Proving Temple's hypothesis for ¹Σ⁺, ³Σ⁺ and ³Π in Li₂H⁵⁺ (line with spacings R and 2R, R = 1 bohr)

Two electrons move in the continuum around fixed nuclei: Li(1), H and Li(2) lie on a line in that order, with spacings R and 2R, where R = 1. In atomic units Ĥ = h₁ + h₂ + 1/r₁₂, with h = −∇²/2 − 3/r_Li(1) − 1/r_H − 3/r_Li(2). Energies omit the nuclear repulsion, 3/1 + 3/2 + 9/3 = 7.5. The point group is C∞v, of whose rotations about the z axis only multiples of 45° are used to sort the states. In each of the sectors ¹Σ⁺ (totally symmetric), ³Σ⁺ and ³Π (transforming like x), the levels are E₀ ≤ E₁ ≤ …, with each multiplet counted once. How much repulsion must a bound on E₁ keep for Temple's inequality to bound E₀?

Bounds are rounded outwards (lower ones and ρ down, upper ones up). Gaps and widths come from the printed numbers, and the gaps are rounded up.

For a normalized ψ of K symmetrized correlated Gaussians, λ = ⟨Ĥ⟩ is an upper bound and r = (Ĥ − λ)ψ is the residual. If λ < ρ ≤ E₁, then (Ĥ − E₀)(Ĥ − ρ) ≥ 0, which gives Temple's E₀ ≥ λ − ‖r‖²/(ρ − λ). Even with half its kinetic energy, h is certified to stay above −13.1. So with T the electrons' kinetic energy and any s > 0, Ĥ + c ≥ (T + s)/2 for c = 26.2 + s/2. Dividing the product by Ĥ + c discounts the residual's short wavelengths, and gives the weighted bound E₀ ≥ λ − μ(ρ + c)/(ρ − λ) for a certified μ ≥ 2⟨r|(T + s)⁻¹|r⟩. Both norms are rounded up far enough to cover the rounding of λ.

The states of h below −1.21 are counted by the eigenvalues above 1 of its Birman–Schwinger kernel. Expanding that in 1950 Sturmians, with a bound on the rest, shows that eigenvalue number 27 is at most 0.987, so there are only 26: 10×σ + 5×π + 2×δ + φ. Gaussian orbitals |i⟩ approximate those, and 5×σ + 3×π more, marked °, allow for correlation. Bounds on their residuals prove h ≥ Σ eᵢ|i⟩⟨i| − 1.21(1 − P), where P projects on all 37. These are the main ones used below, with their radius about the centre of charge, their mean inverse distance from each kind of centre (which shows where they sit) and their e:

orbital | √⟨r²⟩ | ⟨1/r_Li(1)⟩ | ⟨1/r_H⟩ | ⟨1/r_Li(2)⟩ | e
1σ | 1.47 | 2.95 | 1.09 | 0.34 | −6.551
2σ | 1.64 | 0.34 | 0.51 | 2.98 | −6.012
3σ | 1.14 | 0.97 | 1.46 | 0.60 | −3.775
1π | 1.74 | 0.75 | 0.76 | 0.45 | −2.893
4σ | 2.2 | 0.74 | 0.74 | 0.47 | −2.514
2π | 2.1 | 0.51 | 0.53 | 0.71 | −2.463
5σ | 2.1 | 0.67 | 0.64 | 0.71 | −2.299
6σ | 2.7 | 0.40 | 0.40 | 0.74 | −2.231
3π | 2.5 | 0.50 | 0.51 | 0.49 | −1.735
5π | 3.8 | 0.32 | 0.33 | 0.37 | −1.377
8π° | 2.4 | 0.83 | 0.59 | 0.89 | −0.536

Without repulsion a configuration has its bare energy, the sum of its e. A state with an electron outside P is only known to lie above −6.551 − 1.21 = −7.761, a ceiling on every bound from these orbitals. Bazley's projection restores part of the repulsion: by Cauchy–Schwarz, 1/r₁₂ is at least the operator that is (Q r₁₂ Q)⁻¹ on a set Q of configurations and 0 elsewhere, so that replacement lowers every level. A bound is set either by an eigenvalue of the matrix inside Q or by something left outside. Q starts from the lowest two configurations. Each later step adds the lowest one outside if that holds the bound down, and otherwise the one that gains most at that step. The first few give a certificate: with their bare energies D on a diagonal and a rounded matrix M ≥ Q r₁₂ Q, completing squares in D + M⁻¹ − x leaves as many negative ones as there are eigenvalues below x. That is done with the exact M⁻¹ and shown rounded, without terms under 0.0005, and rounding M and x can leave it a little below the table's row for the same configurations. The conclusions use each table's last row, and not these short certificates. Each table also shows how far below λ the two bounds on E₀ fall with that ρ, rounded up.

¹Σ⁺ has 15·16/2 (σ⊗σ) + 8·9/2 (π⊗π) + 2·3/2 (δ⊗δ) + 1·2/2 (φ⊗φ) = 160 configurations. With K = 256 (42 s), λ = −12.2113920, ‖r‖² = 0.369, s = 5, c = 28.7 and μ = 2.19×10⁻⁶.

added to Q | its bare energy | ρ set by | ρ | ρ − λ | Temple gap | weighted gap
nothing |  | 1σ 2σ | −12.563 | −0.3516080 | no bound | no bound
(1σ)² | −6.551 − 6.551 = −13.102 | (2σ)² | −12.024 | 0.1873920 | 1.97 | 0.0001949
1σ 2σ | −6.551 − 6.012 = −12.563 | (2σ)² | −12.024 | 0.1873920 | 1.97 | 0.0001949
(2σ)² | −6.012 − 6.012 = −12.024 | Q's matrix | −11.748 | 0.4633920 | 0.797 | 0.0000802
1σ 3σ | −6.551 − 3.775 = −10.326 | Q's matrix | −11.723 | 0.4883920 | 0.756 | 0.0000762
1σ 5σ | −6.551 − 2.299 = −8.850 | Q's matrix | −11.710 | 0.5013920 | 0.736 | 0.0000743
1σ 6σ | −6.551 − 2.231 = −8.782 | Q's matrix | −11.702 | 0.5093920 | 0.725 | 0.0000731
all 160 |  | Q's matrix | −11.541 | 0.6703920 | 0.551 | 0.0000561

In this order it takes one configuration to lift ρ above λ. For the first three, with x = −11.751:

rows of M | rows of M⁻¹, to four decimals | diagonal of D + M⁻¹ − x
0.743  −0.079  0.003 | 1.3497  0.0361  −0.0012 | −0.0013
−0.079  2.953  −0.087 | 0.0361  0.3408  0.0399 | −0.4712
0.003  −0.087  0.741 | −0.0012  0.0399  1.3542 | 1.0812

The quadratic form is about 1.081(v₃ − 0.001v₁ + 0.037v₂)² − 0.473(v₂ − 0.076v₁)² + 0.0015v₁². Outside Q nothing is below 1σ 3σ at −10.326, so E₁ ≥ −11.751, against the table's −11.748.

³Σ⁺ has 15·14/2 (σ⊗σ) + 8·7/2 (π⊗π) + 2·1/2 (δ⊗δ) = 134 configurations. With K = 256 (47 s), λ = −12.21053125, ‖r‖² = 0.376, s = 5, c = 28.7 and μ = 1.35×10⁻⁶.

added to Q | its bare energy | ρ set by | ρ | ρ − λ | Temple gap | weighted gap
nothing |  | 1σ 3σ | −10.326 | 1.88453125 | 0.200 | 0.00001317
1σ 2σ | −6.551 − 6.012 = −12.563 | 1σ 3σ | −10.326 | 1.88453125 | 0.200 | 0.00001317
1σ 3σ | −6.551 − 3.775 = −10.326 | 2σ 3σ | −9.787 | 2.42353125 | 0.156 | 0.00001054
2σ 3σ | −6.012 − 3.775 = −9.787 | Q's matrix | −9.689 | 2.52153125 | 0.150 | 0.00001018
1σ 5σ | −6.551 − 2.299 = −8.850 | Q's matrix | −9.677 | 2.53353125 | 0.149 | 0.00001014
1σ 4σ | −6.551 − 2.514 = −9.065 | Q's matrix | −9.667 | 2.54353125 | 0.148 | 0.00001011
3σ 4σ | −3.775 − 2.514 = −6.289 | Q's matrix | −9.660 | 2.55053125 | 0.148 | 0.00001008
all 134 |  | Q's matrix | −9.627 | 2.58353125 | 0.146 | 0.00000997

Dropping the repulsion already gives ρ > λ. For the first three, with x = −9.69:

rows of M | rows of M⁻¹, to four decimals | diagonal of D + M⁻¹ − x
2.960  −0.145  −0.256 | 0.3430  0.0315  0.0418 | −2.5300
−0.145  1.577  0.002 | 0.0315  0.6370  0.0032 | 0.0010
−0.256  0.002  2.101 | 0.0418  0.0032  0.4810 | 0.3840

The quadratic form is about −2.530(v₁ − 0.012v₂ − 0.017v₃)² + 0.385(v₃ + 0.010v₂)² + 0.0014v₂². Outside Q nothing is below 1σ 4σ at −9.065, so E₁ ≥ −9.69, against the table's −9.689.

³Π has 15·8 (σ⊗π) + 8·2 (π⊗δ) + 2·1 (δ⊗φ) = 138 configurations. With K = 256 (68 s), λ = −8.86709, ‖r‖² = 0.366, s = 10, c = 31.2 and μ = 3.48×10⁻⁵. This ψ also reaches ³Φ, which Bazley's bound puts above −7.761.

added to Q | its bare energy | ρ set by | ρ | ρ − λ | Temple gap | weighted gap
nothing |  | 1σ 2π | −9.014 | −0.14691 | no bound | no bound
1σ 1π | −6.551 − 2.893 = −9.444 | 2σ 1π | −8.905 | −0.03791 | no bound | no bound
1σ 2π | −6.551 − 2.463 = −9.014 | Q's matrix | −8.903 | −0.03591 | no bound | no bound
2σ 1π | −6.012 − 2.893 = −8.905 | Q's matrix | −8.558 | 0.30909 | 1.19 | 0.00255
1σ 3π | −6.551 − 1.735 = −8.286 | Q's matrix | −8.550 | 0.31709 | 1.16 | 0.00249
1σ 5π | −6.551 − 1.377 = −7.928 | Q's matrix | −8.544 | 0.32309 | 1.14 | 0.00245
1σ 8π° | −6.551 − 0.536 = −7.087 | Q's matrix | −8.540 | 0.32709 | 1.12 | 0.00242
all 138 |  | Q's matrix | −8.514 | 0.35309 | 1.04 | 0.00224

In this order it takes three configurations to lift ρ above λ. For the first three, with x = −8.559:

rows of M | rows of M⁻¹, to four decimals | diagonal of D + M⁻¹ − x
1.797  −0.559  −0.027 | 0.5956  0.1254  0.0068 | −0.2894
−0.559  2.656  −0.012 | 0.1254  0.4029  0.0032 | −0.0521
−0.027  −0.012  2.597 | 0.0068  0.0032  0.3851 | 0.0391

The quadratic form is about −0.289(v₁ − 0.433v₂ − 0.023v₃)² + 0.0393(v₃ + 0.155v₂)² + 0.0013v₂². Outside Q nothing is below 2σ 2π at −8.475, so E₁ ≥ −8.559, against the table's −8.558.

Below, E₀ is enclosed by λ and the smallest gap. Separate Ritz calculations bound E₁ from above. The width of E₀'s enclosure is given relative to the ionization energy (the ion's ground energy, from a separate trial function, less this level's upper bound: −6.547 + 12.211 = 5.664 for ¹Σ⁺, −6.547 + 12.210 = 5.663 for ³Σ⁺, −6.547 + 8.867 = 2.320 for ³Π).

sector | leading configurations of E₀ → E₁ (uncertified) | E₀ | width | E₁ | E₁ − E₀
¹Σ⁺ | 1σ 2σ (over 99%) → (1σ)² (96%) | [−12.2114481, −12.2113920] | 0.00099% | [−11.541, −11.402] | [0.670, 0.810]
³Σ⁺ | 1σ 2σ (over 99%) → 1σ 3σ (97%) | [−12.21054122, −12.21053125] | 0.00018% | [−9.627, −9.609] | [2.583, 2.602]
³Π | 1σ 1π (78%) → 2σ 1π (76%) | [−8.86933, −8.86709] | 0.097% | [−8.514, −8.502] | [0.353, 0.368]

The second Ritz value of ψ's Gaussians, −9.596 in ³Σ⁺ and −8.490 in ³Π, is above E₁ and would be a false ρ. The lowest triplet is ³Σ⁺, as the same methods give ³Π ≥ −8.86933, ³Δ ≥ −8.001 and at least −7.761 in every other sector.